The order of the low levels of LiHe₂H⁶⁺ (line with spacings R, 2R/3 and R, R = 1.25 bohr)

Two electrons move in the continuum around fixed nuclei: Li, He(1), He(2) and H lie on a line in that order, with spacings R, 2R/3 and R, where R = 1.25. In atomic units Ĥ = h₁ + h₂ + 1/r₁₂, with h = −∇²/2 − 3/r_Li − 2/r_He(1) − 2/r_He(2) − 1/r_H. Energies omit the nuclear repulsion, 4/0.8333 + 2/1.25 + 6/1.25 + 2/2.0833 + 6/2.0833 + 3/3.3333 ≈ 15.940. The point group is C∞v, of whose rotations about the z axis only multiples of 45° are used to sort the states. Levels are numbered 1¹Σ⁺, 2¹Σ⁺, … in each sector. How much of their order can be proved?

Bounds are rounded outwards (lower ones down, upper ones up). Gaps come from the printed numbers.

The states of h below −2.01 are counted by the eigenvalues above 1 of its Birman–Schwinger kernel. Expanding that in 1540 Sturmians, with a bound on the rest, shows that eigenvalue number 18 is at most 0.973, so there are only 17: 7×σ + 4×π + δ. Gaussian orbitals |i⟩ approximate those, and 4×σ + 2×π more allow for correlation. Bounds on their residuals prove h ≥ Σ eᵢ|i⟩⟨i| − 2.01(1 − P), where P projects on all 25. These are the main ones used below, with their radius about the centre of charge, their mean inverse distance from each kind of centre (which shows where they sit) and their e:

orbital | √⟨r²⟩ | ⟨1/r_Li⟩ | ⟨1/r_He(1)⟩ | ⟨1/r_He(2)⟩ | ⟨1/r_H⟩ | e
1σ | 1.07 | 2.01 | 1.44 | 0.88 | 0.40 | −7.697
2σ | 1.07 | 1.61 | 1.46 | 1.43 | 0.51 | −6.955
3σ | 1.21 | 0.84 | 1.40 | 1.55 | 0.75 | −4.955
1π | 1.34 | 0.72 | 0.95 | 0.76 | 0.44 | −4.036
4σ | 1.9 | 0.60 | 0.74 | 0.85 | 0.79 | −3.397

Without repulsion a configuration has its bare energy, the sum of its e. A state with an electron outside P is only known to lie above −7.697 − 2.01 = −9.707, a ceiling on every bound from these orbitals. Bazley's projection restores part of the repulsion: by Cauchy–Schwarz, 1/r₁₂ is at least the operator that is (Q r₁₂ Q)⁻¹ on a set Q of configurations and 0 elsewhere, so that replacement lowers every level. Here Q holds all 625 products, and the true Ĥ in the same space gives upper bounds (14 s). Each gap is relative to the level's distance below the one-electron ion at −7.693.

level | leading configuration (uncertified) | its bare energy | lower | upper | gap
1¹Σ⁺ | (1σ)² 87% | −7.697 − 7.697 = −15.394 | −14.376 | −14.332 | 0.66%
1³Σ⁺ | 1σ 2σ 99% | −7.697 − 6.955 = −14.652 | −14.004 | −13.990 | 0.22%
2¹Σ⁺ | 1σ 2σ 89% | −7.697 − 6.955 = −14.652 | −13.283 | −13.148 | 2.5%
3¹Σ⁺ | (2σ)² 87% | −6.955 − 6.955 = −13.910 | −12.843 | −12.737 | 2.1%
2³Σ⁺ | 1σ 3σ 97% | −7.697 − 4.955 = −12.652 | −11.968 | −11.941 | 0.64%
4¹Σ⁺ | 1σ 3σ 83% | −7.697 − 4.955 = −12.652 | −11.754 | −11.645 | 2.8%
3³Σ⁺ | 2σ 3σ 97% | −6.955 − 4.955 = −11.910 | −11.185 | −11.153 | 0.92%
1³Π | 1σ 1π 97% | −7.697 − 4.036 = −11.733 | −11.058 | −11.037 | 0.63%
1¹Π | 1σ 1π 93% | −7.697 − 4.036 = −11.733 | −10.984 | −10.945 | 1.2%
5¹Σ⁺ | 2σ 3σ 86% | −6.955 − 4.955 = −11.910 | −10.876 | −10.756 | 3.9%
4³Σ⁺ | 1σ 4σ 94% | −7.697 − 3.397 = −11.094 | −10.568 | −10.546 | 0.77%

The same calculation puts every other level at −10.517 or above, so exactly 5·1 + 1·2 + 4·3 + 1·6 = 25 states lie lower, counting each level's spin and spatial degeneracy. The proved order is 1¹Σ⁺ < 1³Σ⁺ < 2¹Σ⁺ < 3¹Σ⁺ < 2³Σ⁺ < 4¹Σ⁺ < 3³Σ⁺ < 1³Π < 1¹Π < 5¹Σ⁺ < 4³Σ⁺. Repulsion puts 1¹Π below 5¹Σ⁺, although 1σ 1π starts 0.177 above 2σ 3σ.

Separate Temple–Lehmann bounds with correlated Gaussians narrow 1¹Σ⁺ to [−14.33618, −14.336009], 1³Σ⁺ to [−13.991089, −13.990981], 2¹Σ⁺ to [−13.16112, −13.16066], 3¹Σ⁺ to [−12.74832, −12.74757] and 1³Π to [−11.04211, −11.03979].

Where one configuration makes up at least half of both a triplet and a singlet of the same symmetry, the best of these enclosures test Hund's rule. The means are those of the pure configuration in each spin:

configuration | levels | ⟨r₁₂⟩ | ⟨1/r₁₂⟩ | singlet − triplet | lower level
1σ 2σ | 1³Σ⁺, 2¹Σ⁺ | 1.67, 0.897 | 0.671, 1.59 | [0.829861, 0.830429] | triplet
1σ 3σ | 2³Σ⁺, 4¹Σ⁺ | 1.63, 1.53 | 0.737, 1.06 | [0.187, 0.323] | triplet
2σ 3σ | 3³Σ⁺, 5¹Σ⁺ | 1.69, 1.24 | 0.754, 1.21 | [0.277, 0.429] | triplet
1σ 1π | 1³Π, 1¹Π | 1.61, 1.47 | 0.726, 0.871 | [0.05579, 0.09711] | triplet